Landau levels with both Rashba and Dresselhaus coupling

An electron in the continuum plane has H = ½π² + 0.6(σ_xπ_y − σ_yπ_x) + 0.1(σ_xπ_x − σ_yπ_y) + 0.25σ_z, with π = p + 0.25(−y, x) for a field B = 0.5, Pauli matrices σ and ħ = m = e = 1. With n the Landau index, the parity (−1)ⁿσ_z is conserved. Enclose E, the lowest Landau level of parity +1.

Bounds, including intermediate ones, are rounded outwards (lower ones down, upper ones up). Relative gaps come from the printed numbers.

The state (n, σ_z) has energy ½(n + ½) + 0.25σ_z. The Rashba term joins (n, ↑) to (n + 1, ↓), with the squared element 2·0.5·0.6²(n + 1) = 0.36(n + 1). The Dresselhaus term joins (n, ↓) to (n + 1, ↑), with 0.01(n + 1). The sector is a chain with energies aᵢ and bonds bᵢ from i to i + 1:
i | n, spin | aᵢ | bᵢ²
0 | 0, ↑ | 0.5 | 0.36
1 | 1, ↓ | 0.5 | 0.02
2 | 2, ↑ | 1.5 | 1.08
3 | 3, ↓ | 1.5 | 0.04
4 | 4, ↑ | 2.5 | 1.8
5 | 5, ↓ | 2.5 | 0.06
6 | 6, ↑ | 3.5 | 2.52
7 | 7, ↓ | 3.5 | 0.08

Completing the square on the lowering operator leaves 0.25 + 0.25 − 0.72 = −0.22 for ↑ and 0.25 − 0.25 − 0.02 = −0.02 for ↓, so H ≥ −0.22.

Cutting the chain gives upper bounds. For lower bounds, Cauchy–Schwarz trades each bond b of the tail for shifts −w and −b²/w of its two sites. If the tail then stays above ε, there are at most as many levels below ε as negative pivots dᵢ = aᵢ − ε − bᵢ²/dᵢ₊₁.

Keep 3 sites, with w alternating between 0.72 and 0.022 from b₂ on. Site 3 becomes 1.5 − 0.022 − 1.08/0.72 ≥ −0.0220, and site 4 becomes 2.5 − 0.72 − 0.04/0.022 ≥ −0.0382. Every two sites these rise by 0 and 0.091. At ε = −0.1114:
  d₂ = 1.6114 − 0.72 ≈ 0.8914
  d₁ = 0.6114 − 0.02/0.8914 ≈ 0.588963
  d₀ = 0.6114 − 0.36/0.588963 ≈ 0.00016
With no negative pivots, E ≥ −0.1114. The plain cut at ε = −0.1062 has
  d₂ = 1.6062
  d₁ = 0.6062 − 0.02/1.606 ≈ 0.59375
  d₀ = 0.6062 − 0.36/0.59375 ≈ −0.00012
With one negative pivot, E ≤ −0.1062.

Keep 6 sites, with w alternating between 0.021 and 0.72 from b₅ on. Site 6 becomes 3.5 − 0.72 − 0.06/0.021 ≥ −0.07714286, and site 7 becomes 3.5 − 0.021 − 2.52/0.72 ≥ −0.02100000. Every two sites these rise by 0.048 and 0. At ε = −0.11083065:
  d₅ = 2.61083065 − 0.021 ≈ 2.589831
  d₄ = 2.61083065 − 1.8/2.589831 ≈ 1.915805
  d₃ = 1.61083065 − 0.04/1.915805 ≈ 1.5899517
  d₂ = 1.61083065 − 1.08/1.5899517 ≈ 0.93156473
  d₁ = 0.61083065 − 0.02/0.93156473 ≈ 0.5893613958
  d₀ = 0.61083065 − 0.36/0.5893613958 ≈ 0.0000000076
With no negative pivots, E ≥ −0.11083065. The plain cut at ε = −0.11083034 has
  d₅ = 2.61083034
  d₄ = 2.61083034 − 1.8/2.6108303 ≈ 1.9213945
  d₃ = 1.61083034 − 0.04/1.9213945 ≈ 1.590012127
  d₂ = 1.61083034 − 1.08/1.590012127 ≈ 0.931590238
  d₁ = 0.61083034 − 0.02/0.931590238 ≈ 0.5893616736
  d₀ = 0.61083034 − 0.36/0.5893616736 ≈ −0.000000014
With one negative pivot, E ≤ −0.11083034.

In exact arithmetic, with gaps relative to the cyclotron energy 0.5:
sites | first w | lower | upper | relative gap | seconds
1 | 0.72 | −0.23 | 0.51 | 1.5 | 0.03
2 | 0.023 | −0.112 | −0.099 | 0.026 | 0.03
3 | 0.72 | −0.1114 | −0.1062 | 0.010 | 0.03
4 | 0.022 | −0.11084 | −0.11072 | 2.4e-4 | 0.03
5 | 0.72 | −0.110833 | −0.110803 | 6.0e-5 | 0.04
6 | 0.021 | −0.11083065 | −0.11083034 | 6.2e-7 | 0.04
8 | 0.021 | −0.11083064096 | −0.11083064053 | 8.6e-10 | 0.04

The eigenstate's weights on sites 0 to 5 are about 0.4830, 0.5005, 0.0115, 0.0049, 5.4e-5 and 1.4e-5 (uncertified). They give ⟨σ_z⟩ ≈ −0.011.

The first three levels of each parity:
parity | level | lower | upper
+1 | 1 | −0.11084 | −0.11083
+1 | 2 | 0.44501 | 0.44502
+1 | 3 | 1.09878 | 1.09879
−1 | 1 | −0.03148 | −0.03147
−1 | 2 | 0.16598 | 0.16599
−1 | 3 | 0.78446 | 0.78447
The ground level has parity +1, and the first gap lies between 0.07935 and 0.07937, against 0.5 without spin–orbit coupling.